Delsarte–Yudin bounds for 13 particles on a circle with the harmonic contact repulsion max(0, 1 − r/1.7)²

N = 13 classical particles lie on the unit circle in ℝ², and r is the chord between two. The energy E sums max(0, 1 − r/1.7)² over all 78 pairs, and E₀ is its minimum. Particles may coincide.

Bounds, including those on the energy's second difference in N, are rounded outwards (lower ones down, upper ones up). Gaps and the slack on the trial come from the printed bounds.

Write max(0, 1 − r/1.7)² as f(t), with t = x·y = 1 − r²/2. For a pair at the angle θ put P_k(t) = cos kθ. By the addition theorem, each structure factor S_k = 1 + (2/13) Σ_pairs P_k(t) is a sum of squares. For h = Σ c_k P_k,
E = 84.5 c₀ − 6.5 h(1) + Σ_pairs (f − h) + 6.5 Σ_(k≥1) c_k S_k,
so E₀ ≥ 84.5 c₀ − 6.5 h(1) if h ≤ f and c₁, c₂, … ≥ 0. Numerically f = 0.188 + 0.317 P₁ + 0.192 P₂ + 0.0905 P₃ + 0.0455 P₄ + 0.0305 P₅ + 0.0214 P₆ + 0.0150 P₇ + 0.0118 P₈ + … No coefficient with 1 ≤ k ≤ 20 is below −10⁻⁵.

Linear programs find h, and interval arithmetic proves h ≤ f. The dual optimum (uncertified) gives a particle w partners at each contact point t, and its first negative S_k shows the least degree worth trying next.
degree | t (w) with w ≥ 0.01 | f(t) | lower bound | next S_k ≤ −0.002 (k ≤ 30) | seconds
1 | −0.083 (12) | 0.018 | 1.40 | S₂ = −11 | 0.06
2 | −1 (4.2), 0.409 (7.8) | 0, 0.13 | 6.59 | S₃ = −11 | 0.05
3 | −0.723 (6.3), 0.623 (5.7) | 0, 0.239 | 8.86 | S₄ = −10 | 0.04
4 | −1 (2.5), −0.342 (5), 0.731 (4.4) | 0, 0.001, 0.323 | 9.387 | S₅ = −10 | 0.09
5 | −0.872 (4.2), −0.045 (4.1), 0.792 (3.6) | 0, 0.022, 0.385 | 9.691 | S₆ = −9.8 | 0.06
7 | −0.94 (2.6), −0.837 (0.7), −0.397 (3.1), 0.325 (3), 0.855 (2.6) | 0, 0, 0.0003, 0.1, 0.467 | 9.9547 | S₈ = −8.1 | 0.08
9 | −0.96 (2.3), −0.686 (2), −0.362 (1.3), 0.03 (2), 0.525 (2.2), 0.881 (2.1) | 0, 0, 0.001, 0.033, 0.182, 0.508 | 10.01989 | S₁₀ = −3.7 | 0.1
12 | −0.971 (2), −0.749 (2), −0.355 (2), 0.121 (2), 0.568 (2), 0.885 (2) | 0, 0, 0.001, 0.048, 0.205, 0.515 | 10.0226240 | – | 0.08

The best of 300 descents has, numerically, the same distances around every particle. Its pairs lie at t = −0.971 (×13), −0.749 (×13), −0.355 (×13), 0.121 (×13), 0.568 (×13), 0.885 (×13), where f = 0, 0, 0.001010, 0.04834, 0.2055, 0.5162 (at the unrounded t). Its S_k start 0, 0, 0, 0, 0, 0, 0, 0. Its verified energy gives 10.0226240 ≤ E₀ ≤ 10.0226241. Random positions average 14.687, so the correlation energy (the amount that the upper bound saves) is 4.664. Relative to the correlation energy, the gap is 185% at degree 1, 74% at 2, 25% at 3, 14% at 4, 7.1% at 5, 1.5% at 7, 0.059% at 9 and under 0.0001% at 12.

A short certificate is exactly
h = 0.179914 + 0.30091 P₁ + 0.17584 P₂ + 0.07547 P₃ + 0.03142 P₄ + 0.01744 P₅ + 0.00936 P₆ + 0.00415 P₇ + 0.00211 P₈ + 0.00085 P₉,
with h ≤ f proved on 29 subintervals. It has h(1) = 0.797464 against f(1) = 1, so E₀ ≥ 10.01921. Its slack on the trial is 0.00341. From unrounded values, the S_k supply under 0.1% of that. The table shares out the rest, assigning the trial's pairs to the nearest local minimum of f − h.
t | P₁, P₂, P₃, P₄, P₅, P₆, P₇, P₈, P₉ | f | h | pairs | share of slack
−0.961 | −0.961, 0.847, −0.667, 0.435, −0.169, −0.11, 0.381, −0.622, 0.814 | 0 | −0.000008 | 13 | 6.2%
−0.685 | −0.685, −0.062, 0.769, −0.992, 0.59, 0.184, −0.842, 0.97, −0.487 | 0 | −0.000001 | 13 | 25.1%
−0.363 | −0.363, −0.736, 0.898, 0.085, −0.959, 0.612, 0.515, −0.986, 0.2 | 0.000829 | 0.000819 | 13 | 4.1%
0.03 | 0.03, −0.998, −0.09, 0.993, 0.149, −0.984, −0.208, 0.971, 0.267 | 0.032646 | 0.032637 | 13 | 29.5%
0.527 | 0.527, −0.445, −0.996, −0.605, 0.358, 0.982, 0.677, −0.269, −0.96 | 0.183071 | 0.183056 | 13 | 25.4%
0.881 | 0.881, 0.552, 0.092, −0.39, −0.779, −0.983, −0.953, −0.696, −0.273 | 0.508409 | 0.508399 | 13 | 9.7%

The same h gives E₀ ≥ 0.089957N² − 0.398732N for every N.
N | lower | upper
11 | 6.4987 | 6.5089
12 | 8.16902 | 8.17850
13 | 10.01921 | 10.0226241
14 | 12.0493 | 12.0689
15 | 14.2593 | 14.3032
With the best bounds for 13, this puts E₀(14) − 2E₀(13) + E₀(12) between 0.173 and 0.203.